Is there a gap in a qutrit chain with the moves 01 ↔ 21, 11 ↔ 20 and 12 ↔ 22?

Each site of an infinite chain has the states |0⟩, |1⟩, |2⟩, and H = Σhᵢ, where hᵢ acts on 2 consecutive sites as P₁ + P₂ + P₃ + P₄, with orthogonal projectors on
P₁: 2|01⟩ − 3|21⟩
P₂: 2|11⟩ − 3|20⟩
P₃: |12⟩ − |22⟩
P₄: |02⟩
Bound Δ, the infimum of the positive spectrum over all finite defects and domain walls between zero-energy states.

All bounds are rounded outwards (lower ones down, upper ones up). The percentage width comes from the printed bounds, as does the percentage after “at least”, which is rounded down.

Up to period 3, the repeating pattern on which no term acts is 0.

Upper bounds. H maps a finite defect in such patterns only to other shapes and positions of it, and any positive level among these is at least Δ. A search of hundreds of defects for low levels gave these examples:
- …000 1001 000…, …000 1021 000…, …000 21001 000… and …000 21021 000… form a closed class, which stays in place. On it 13H = [[8,−6,−6,0], [−6,26,0,−6], [−6,0,26,−6], [0,−6,−6,44]]. Here the lowest level is (26 − 6√13)/13 ≤ 0.3359.
- …000 1 000… and …000 21 000… form a closed class, which stays in place. On it 13H = [[4,−6], [−6,22]]. Here the lowest level is (13 − 3√13)/13 ≤ 0.167950.

On 3 sites, h₁+h₂ splits the strings on which it acts into connected classes:
001 021: [[4,−6], [−6,22]]/13, characteristic polynomial 13x² − 26x + 4, eigenvalues (13 − 3√13)/13, (13 + 3√13)/13
002 (and 1 more with this spectrum): 1
010 210 (and 1 more with this spectrum): [[4,−6], [−6,9]]/13, eigenvalues 0, 1
the 10 strings connected to 011: eigenvalues 0.0202, 0.0897, (13 − 3√13)/13, 0.586, …
012 022 112 122 202 212 222: [[21,−13,0,0,0,−12,0], [−13,39,0,0,0,0,0], [0,0,21,−13,−12,0,0], [0,0,−13,26,0,0,−13], [0,0,−12,0,44,0,0], [−12,0,0,0,0,31,−13], [0,0,0,−13,0,−13,26]]/26, characteristic polynomial (x − 2)(2704x⁶ − 16224x⁵ + 36920x⁴ − 39520x³ + 19994x² − 4212x + 257), eigenvalues 0.0998, 0.326, 0.715, 1.29, …

Lower bounds. Let εₘ be the least nonzero level of m consecutive terms with open ends. Terms more than 1 apart commute, so their products are ≥ 0, and ‖h‖ ≤ 1. Squaring the block and adding its translates, as Knabe did, then gives Δ ≥ (mεₘ − 1)/(m − 1), which no length below makes positive. More flexibly, a semidefinite program makes Σᵢⱼhᵢhⱼ/(m − |i − j|) − γΣhᵢ/m + Y⊗1 − 1⊗Y ≥ 0 on the block, where Y acts on the excited states of m − 1 terms, within each class of strings that they connect. Over all translates Y cancels and only distant products are missing, so H² ≥ γH and Δ ≥ γ.
m | largest matrix | εₘ ≥ | in the class of | unknowns in Y | γ | seconds
2 | 10 | 0.0201 | 011 | 4 | fails (≈ −0.88) | 0.03
3 | 32 | 0.0201 | 0110 | 90 | 0.123 | 0.09
4 | 96 | 0.0201 | 01100 | 833 | 0.167949 | 0.5
5 | 288 | 0.0201 | 011000 | – | not run | 0.09

What mattered at m = 4. Each version of that inequality is limited by a worst block state (uncertified), whose products at distance 0, 1, … add up to about the best γ, in units of its energy. With Y = 0 it has 50, 50, ≈0, ≈0% of its energy on successive terms, whereas Y forces equal shares.
version | % of its energy in the leading parts of h | products by distance | γ
Y = 0 | P₂: 47, P₃: 27, P₁: 17, P₄: 9 | 1.000, −1.307, ≈0, ≈0 | none
no products beyond distance 1 | P₃: 33, P₄: 27, P₂: 25, P₁: 15 | 1.000, −1.116 | none
full | P₁: 50, P₄: 50 | 1.000, −0.832, ≈0, ≈0 | 0.167949

So 0.167949 ≤ Δ ≤ 0.167950, a width of under 0.001% of the upper bound. The level ε₅ ≤ 0.0202, with 50, 50, ≈0, ≈0, ≈0% of its energy on successive terms, lies at least 87% below Δ: the ends put it inside the bulk gap.